Two-electron density-matrix bounds for diazomethane (H₂CNN), (14e, 12o)

The model geometry is planar C2v, with these bond lengths in Å: C–N1 1.29; N1–N2 1.14; each C–H 1.08. Angles: C–N1–N2 180°, H1–C–N1 118°. H is the Coulomb Hamiltonian of 14 electrons in the 12 natural orbitals of a ¹A₁ CASSCF/cc-pVDZ solution, with 4 inner orbitals (4 a₁) kept full. This finite model is defined by its integrals in double precision, and its lower bounds say nothing about the continuum.

Orbitals (C2v labels; main atomic weights):
1 (a₁): mainly s; N2 2s 77%, N1 2p 16%
2 (a₁): σ(C–H); H 1s 43%, C 2s 35%
3 (a₁): σ(N1–N2); N2 2p 57%, N1 2p 26%
4 (b₂): σ(C–H); C 2p 56%, H 1s 38%
5 (b₁): π(C–N1, N1–N2); N1 2p 60%, C 2p 27%
6 (b₂): in-plane π(N1–N2); N1 2p 54%, N2 2p 42%
7 (b₁): nonbonding π; N2 2p 55%, C 2p 43%
8 (b₁): π*(C–N1, N1–N2); N1 2p 39%, N2 2p 31%
9 (b₂): in-plane π*(N1–N2); N2 2p 57%, N1 2p 39%
10 (a₁): σ*(C–N, N–N, C–H); H 1s 28%, N2 2p 19%, C 2s 18%
11 (a₁): σ*(N–N, C–H); H 1s 25%, N2 2p 17%, C 2s 16%
12 (b₂): σ*(C–H); H 1s 54%, C 2p 40%

The determinant Φ with occupations |222222200000⟩ lies at −147.8522 hartree. E is H's lowest singlet eigenvalue, in millihartree (mEh) from there, and −E will be called the correlation energy. How closely does each positivity condition bound E, and what does it forbid?

Energy bounds are rounded outwards (lower ones down, upper ones up). The gaps and percentages that follow come from the printed numbers, and are rounded down where marked ≥.

⟨H⟩ is linear in the one- and two-electron density matrices (the moments), so its minimum under conditions that every state obeys is a lower bound, here certified in interval arithmetic. The minimizing moments are called the optimum. With annihilators a, occupations n = a†a and their total N, ⟨B†B⟩ ≥ 0 for any linear combination B of monomials aa (D), a†a† (Q) or a†a (G). For aaa (T1) or a†aa (T2), the three-electron terms cancel in ⟨B†B + BB†⟩ ≥ 0. The moments are spin-invariant, and obey the sum rules ⟨X(N − 14)⟩ = ⟨XS_z⟩ = 0 for X = 1 or a†a. So the 14 electrons form 28 singlet and 63 triplet pairs, and the 10 holes 15 and 30. The 1,533 distinct moments fill blocks of these sizes.
operators | A₁ | A₂ | B₁ | B₂
D, Q, spin 0 | 31 | 12 | 15 | 20
D, Q, spin 1 | 19 | 12 | 15 | 20
G, spin 0 | 50 | 24 | 30 | 40
G, spin 1 | 50 | 24 | 30 | 40
T1, spin 1/2 | 165 | 120 | 131 | 156
T1, spin 3/2 | 55 | 60 | 49 | 56
T2, spin 1/2 | 500 | 360 | 396 | 472
T2, spin 3/2 | 220 | 180 | 180 | 212

H couples Φ by V = 143 mEh to a function with occupations |222222020000⟩ that lies Δ = 704 above it, so those two alone reach about Δ/2 − √(V² + Δ²/4) = −28. Full CI (43,030 ¹A₁ functions) gives a state Ψ with the leading weights |222222200000⟩ 0.895, |222222020000⟩ 0.021, |222220202000⟩ 0.016, |222221111000⟩ 0.011, |222211211000⟩ 0.0055, |222202220000⟩ 0.0046 and occupations 1.993, 1.982, 1.980, 1.979, 1.977, 1.936, 1.933, 0.090, 0.071, 0.021, 0.020, 0.017. Ψ proves E ≤ −184.252 and is numerically exact, so a lower bound's gap to that is its own slack. Among cheaper upper bounds, CISD (195 functions) gives −166.9, CISDT (1,425 functions) gives −170.3 and CISDTQ (6,386 functions) gives −183.48.

In the ladder, Pauli caps each spin orbital at one electron. An eigenvalue is the least value of a condition's mean square over B with coefficients of norm 1, and the last column has those below −10⁻⁵ of the next two conditions, at each optimum.
conditions | E ≥ | gap | gap over −E | seconds | eigenvalues
D | −20197 | 20012.748 | 10862% | 1.0 | Q −6.0, G −42
D+Pauli | −13549 | 13364.748 | 7254% | 0.9 | Q −1.0, G −11
DQ | −3220 | 3035.748 | 1648% | 1.0 | G −3.8, T1 −0.50
DG | −248.8 | 64.548 | 35% | 1.3 | Q −0.086, T1 −0.083
DQG | −214.2 | 29.948 | 16% | 1.3 | T1 −0.0096, T2 −0.019
DQG+T1 | −199.60 | 15.348 | 8.3% | 3.9 | T2 −0.0077
DQG+T2 | −185.554 | 1.302 | 0.71% | 40 | –
DQG+T1+T2 | −185.554 | 1.302 | 0.71% | 61 | –

D alone lets orbital 2 [σ(C–H)] hold 6.44 electrons, and Pauli closes 33% of the D gap.

The D+Pauli optimum violates Q, for example on orbital 1 [mainly s]. For B = a†₁↑a†₁↓, B†B = (1−n₁↑)(1−n₁↓) = 1 − n₁↑ − n₁↓ + n₁↑n₁↓ has the mean 0.002 in Ψ, but −0.965 in that optimum. In all, Q closes 77% of the D+Pauli gap. Imposing this inequality alone gives E ≥ −13426, or 1.2% of the gain from Q.

The DQ optimum violates G, for example on orbitals 7 [nonbonding π] and 8 [π*(C–N1, N1–N2)]. For B = a†₈↑a₇↑, B†B = n₇↑(1−n₈↑) = n₇↑ − n₇↑n₈↑ has the mean 0.953 in Ψ, but −0.700 in that optimum. In all, G closes 99.0% of the DQ gap. Imposing this inequality alone gives E ≥ −3216, or 0.1% of the gain from G. All of G on these 2 orbitals gives E ≥ −3212, or 0.3% of that gain.

The DG optimum violates Q, for example on orbitals 5 [π(C–N1, N1–N2)], 7 [nonbonding π] and 8 [π*(C–N1, N1–N2)]. Take B₁ = a†₈↑a†₈↓, B₂ = a†₇↑a†₇↓ and B₃ = a†₅↑a†₅↓.
rounded mean of | Ψ | DG
B₁†B₁ = (1−n₈↑)(1−n₈↓) = 1 − n₈↑ − n₈↓ + n₈↑n₈↓ | 0.940 | 0.921
B₂†B₂ = (1−n₇↑)(1−n₇↓) = 1 − n₇↑ − n₇↓ + n₇↑n₇↓ | 0.023 | 0.039
B₃†B₃ = (1−n₅↑)(1−n₅↓) = 1 − n₅↑ − n₅↓ + n₅↑n₅↓ | 0.005 | 0.013
B₁†B₂ = a₈↓a₈↑a†₇↑a†₇↓ = a†₇↑a†₇↓a₈↓a₈↑ | −0.146 | −0.170
B₁†B₃ = a₈↓a₈↑a†₅↑a†₅↓ = a†₅↑a†₅↓a₈↓a₈↑ | −0.068 | −0.113
B₂†B₃ = a₇↓a₇↑a†₅↑a†₅↓ = a†₅↑a†₅↓a₇↓a₇↑ | 0.011 | −0.011
For B = B₁ + 3B₂ + 3B₃, the last column gives ⟨B†B⟩ = 0.921 + 9×0.039 + 9×0.013 − 6×0.170 − 6×0.113 − 18×0.011 = −0.507, against 0.106 in Ψ. In all, Q closes 54% of the DG gap. Imposing this 3×3 block alone gives E ≥ −248.0, or 2.3% of the gain from Q. All of Q on these 3 orbitals gives E ≥ −246.1, or 7.8% of that gain.

The DQG optimum violates T1, for example on orbitals 5 [π(C–N1, N1–N2)], 7 [nonbonding π] and 8 [π*(C–N1, N1–N2)]. Take B₁ = a₇↓a₇↑a₅↑ and B₂ = a₈↓a₈↑a₅↑ (braces are anticommutators).
rounded mean of | Ψ | DQG
{B₁†, B₁} = n₅↑n₇↑n₇↓ + (1−n₅↑)(1−n₇↑)(1−n₇↓) = 1 − n₅↑ − n₇↑ − n₇↓ + n₅↑n₇↑ + n₅↑n₇↓ + n₇↑n₇↓ | 0.9459 | 0.9324
{B₂†, B₂} = n₅↑n₈↑n₈↓ + (1−n₅↑)(1−n₈↑)(1−n₈↓) | 0.0253 | 0.0235
{B₁†, B₂} = [n₅↑ + (1−n₅↑)]a†₇↑a†₇↓a₈↓a₈↑ = a†₇↑a†₇↓a₈↓a₈↑ | −0.1457 | −0.1576
In the last column the cross term's size exceeds the Cauchy–Schwarz limit √(0.9324×0.0235) = 0.1480. For B = B₁ + 5B₂, ⟨B†B + BB†⟩ = 0.9324 + 25×0.0235 − 10×0.1576 = −0.0561, against 0.1214 in Ψ. In all, T1 closes 49% of the DQG gap. Imposing this 2×2 block alone gains next to nothing. All of T1 on these 3 orbitals gives E ≥ −213.9, or 2.1% of the gain from T1.

The DQG optimum violates T2, for example on orbitals 4 [σ(C–H)], 8 [π*(C–N1, N1–N2)] and 12 [σ*(C–H)]. For B = a†₈↑a₁₂↑a₄↑, {B†, B} = n₄↑(1−n₈↑)n₁₂↑ + (1−n₄↑)n₈↑(1−n₁₂↑) = n₈↑ − n₄↑n₈↑ + n₄↑n₁₂↑ − n₈↑n₁₂↑ has the mean 0.003 in Ψ, but −0.002 in that optimum. In all, T2 closes 96% of the DQG gap. Imposing this inequality alone gains next to nothing. All of T2 on these 3 orbitals gives E ≥ −214.0, or 0.7% of the gain from T2.

The DQG+T1 optimum violates T2, for example on orbitals 6 [in-plane π(N1–N2)], 8 [π*(C–N1, N1–N2)], 9 [in-plane π*(N1–N2)] and 10 [σ*(C–N, N–N, C–H)]. Take B₁ = a†₈↓a₉↑a₈↑, B₂ = a†₁₀↓a₁₀↑a₉↑ and B₃ = a†₆↓a₉↑a₆↑.
rounded mean of | Ψ | DQG+T1
{B₁†, B₁} = n₈↑(1−n₈↓)n₉↑ + (1−n₈↑)n₈↓(1−n₉↑) = n₈↓ − n₈↑n₈↓ + n₈↑n₉↑ − n₈↓n₉↑ | 0.01086 | 0.00810
{B₂†, B₂} = n₉↑n₁₀↑(1−n₁₀↓) + (1−n₉↑)(1−n₁₀↑)n₁₀↓ | 0.00728 | 0.00562
{B₃†, B₃} = n₆↑(1−n₆↓)n₉↑ + (1−n₆↑)n₆↓(1−n₉↑) | 0.00274 | 0.00356
{B₁†, B₂} = −[n₉↑ + (1−n₉↑)]a†₈↑a†₁₀↓a₁₀↑a₈↓ = −a†₈↑a†₁₀↓a₁₀↑a₈↓ | 0.00117 | 0.00200
{B₁†, B₃} = [n₉↑ + (1−n₉↑)]a†₆↓a†₈↑a₈↓a₆↑ = a†₆↓a†₈↑a₈↓a₆↑ | 0.00231 | 0.00519
{B₂†, B₃} = −[n₉↑ + (1−n₉↑)]a†₆↓a†₁₀↑a₁₀↓a₆↑ = −a†₆↓a†₁₀↑a₁₀↓a₆↑ | −0.00053 | −0.00116
For B = 2B₁ − B₂ − 3B₃, the last column gives ⟨B†B + BB†⟩ = 4×0.00810 + 0.00562 + 9×0.00356 − 4×0.00200 − 12×0.00519 − 6×0.00116 = −0.00718, against 0.03980 in Ψ. In all, T2 closes 92% of the DQG+T1 gap. Imposing this 3×3 block alone gains next to nothing. All of T2 on these 4 orbitals gives E ≥ −199.58, or 0.1% of the gain from T2.

The optima's moments, here and above, are uncertified. In this selection, n with no arrow counts both spins, and S is an orbital's spin.
rounded mean of | Ψ | DQG+T1+T2 | DQG+T1 | DQG | DQ
n₁ | 1.993 | 1.993 | 1.990 | 1.990 | 1.819
n₂ | 1.982 | 1.982 | 1.981 | 1.976 | 1.000
n₃ | 1.980 | 1.979 | 1.977 | 1.976 | 1.075
n₄ | 1.979 | 1.978 | 1.975 | 1.974 | 1.027
n₅ | 1.977 | 1.976 | 1.971 | 1.963 | 1.657
n₆ | 1.936 | 1.934 | 1.927 | 1.926 | 1.242
n₇ | 1.933 | 1.931 | 1.919 | 1.909 | 1.030
n₈ | 0.090 | 0.093 | 0.099 | 0.107 | 1.127
n₉ | 0.071 | 0.073 | 0.091 | 0.105 | 1.021
n₁₀ | 0.021 | 0.022 | 0.026 | 0.027 | 1.002
n₁₁ | 0.020 | 0.021 | 0.023 | 0.024 | 1.001
n₁₂ | 0.017 | 0.018 | 0.021 | 0.025 | 1.000
a†₈↑a†₈↓a₇↓a₇↑ | −0.146 | −0.147 | −0.150 | −0.158 | −0.328
a†₉↑a†₉↓a₆↓a₆↑ | −0.130 | −0.131 | −0.141 | −0.143 | −0.002
a†₈↑a†₈↓a₅↓a₅↑ | −0.068 | −0.068 | −0.077 | −0.083 | 0.095
S₆·S₉ | −0.016 | −0.015 | −0.016 | −0.016 | −0.009
S₇·S₈ | −0.011 | −0.011 | −0.012 | −0.016 | 0.852

So −185.554 ≤ E ≤ −184.252. CISD provably holds at least 166.9/214.2 ≥ 77.9% of the correlation energy by DQG, and 166.9/185.554 ≥ 89.9% by DQG+T1+T2.